Lattice gas on a chain with the infinite-range repulsion 64(1/2)ʳ, altered at short range

Each site of an infinite chain holds at most one classical particle, and every pair at distance r costs V(r) = 64(1/2)ʳ, except that V(3) = 4. Bound the least energy per site, E₀, over all configurations of density θ = 3/11, 5/11, 7/11 or 3/4.

Bounds, including those on the terms of a sum, are rounded outwards (lower ones down, upper ones up). Gaps come from the printed bounds.

Number the particles along the chain. The distance from one to its k-th successor is an integer with mean k/θ. If a potential U is convex, Jensen's inequality says that it costs least when that distance takes only the two nearest integers. Summing over k gives Hubbard's lower bound.

Here V = 32, 16, 4, 4, 2, 1, … is not convex, as its second difference is −2 at r = 4. The greatest convex U below V differs from it in U(4) = 3.

Another bound treats distances below R exactly, by a linear program over the frequencies of R-site windows. The positive tail can be dropped, or kept as a convex potential by extending it linearly inwards. For R = 4 the extension is 10, 8 and 6 at r = 1, 2 and 3, which leaves 22, 8 and −2 for the windows. Hubbard's bound on the convex part is then added to theirs.

At θ = 3/11, k = 1 to 3 cost at least (U(3) + 2U(4))/3 ≥ 3.33333, (2U(7) + U(8))/3 ≥ 0.41666 and U(11) = 0.03125 per particle. Each further 3 in k adds 11 to the distances, and all those terms add at least 0.00282. The sum, times θ, gives E₀ ≥ 1.0320. The most even pattern, 10010001000 repeated, has E ≤ 1.2139. Repeating 10010010000 does better, with E ≤ 1.0549. So Hubbard's bound leaves a gap of 2.2% of that energy. The table gives the lower bounds from windows, with their gaps.

R | tail dropped | tail kept
4 | 0.3636 (66%) | 0.8502 (19%)
6 | 0.8484 (20%) | 1.0320 (2.2%)
8 | 1.0000 (5.2%) | 1.0547 (0.019%)
10 | 1.0454 (0.90%) | 1.0547 (0.019%)

So 1.0547 ≤ E₀ ≤ 1.0549.

At θ = 5/11, k = 1 to 5 cost at least (4U(2) + U(3))/5 = 13.6, (3U(4) + 2U(5))/5 = 2.6, (2U(6) + 3U(7))/5 = 0.7, (U(8) + 4U(9))/5 = 0.15 and U(11) = 0.03125 per particle. Each further 5 in k adds 11 to the distances, and all those terms add at least 0.00902. The sum, times θ, gives E₀ ≥ 7.7683. The most even pattern, 10101010100 repeated, has E ≤ 8.0411. No period of up to 18 sites does better. So Hubbard's bound leaves a gap of 3.4%.

R | tail dropped | tail kept
4 | 6.1818 (23%) | 8.0410 (0.0012%)
6 | 7.6363 (5.0%) | 8.0410 (0.0012%)
8 | 7.9545 (1.1%) | 8.0410 (0.0012%)
10 | 8.0227 (0.23%) | 8.0410 (0.0012%)

So 8.0410 ≤ E₀ ≤ 8.0411, which meet to within rounding.

At θ = 7/11, k = 1 to 7 cost at least (3U(1) + 4U(2))/7 ≥ 22.8571, (6U(3) + U(4))/7 ≥ 3.8571, (2U(4) + 5U(5))/7 ≥ 2.2857, (5U(6) + 2U(7))/7 ≥ 0.8571, (U(7) + 6U(8))/7 ≥ 0.2857, (4U(9) + 3U(10))/7 ≥ 0.0982 and U(11) ≥ 0.0312 per particle. Each further 7 in k adds 11 to the distances, and all those terms add at least 0.0166. The sum, times θ, gives E₀ ≥ 19.274. The most even pattern, 11011011010 repeated, has E ≤ 19.548. No period of up to 18 sites does better. So Hubbard's bound leaves a gap of 1.4%.

R | tail dropped | tail kept
4 | 16.727 (14%) | 19.547 (0.0051%)
6 | 18.727 (4.2%) | 19.547 (0.0051%)
8 | 19.318 (1.2%) | 19.547 (0.0051%)
10 | 19.500 (0.25%) | 19.547 (0.0051%)

So 19.547 ≤ E₀ ≤ 19.548, which meet to within rounding.

At θ = 3/4, k = 1 to 3 cost at least (2U(1) + U(2))/3 ≥ 26.6666, (U(2) + 2U(3))/3 = 8 and U(4) = 3 per particle. Each further 3 in k adds 4 to the distances, and all those terms add at least 2.7555. The sum, times θ, gives E₀ ≥ 30.316. The most even pattern, 1110 repeated, has E ≤ 31.067. Repeating 11110110 does better, with E ≤ 30.818. So Hubbard's bound leaves a gap of 1.6%.

R | tail dropped | tail kept
4 | 26.000 (16%) | 30.566 (0.82%)
6 | 29.666 (3.7%) | 30.816 (0.0065%)
8 | 30.500 (1.0%) | 30.816 (0.0065%)
10 | 30.750 (0.22%) | 30.816 (0.0065%)

So 30.816 ≤ E₀ ≤ 30.818.

The linear programs took 0.6 s.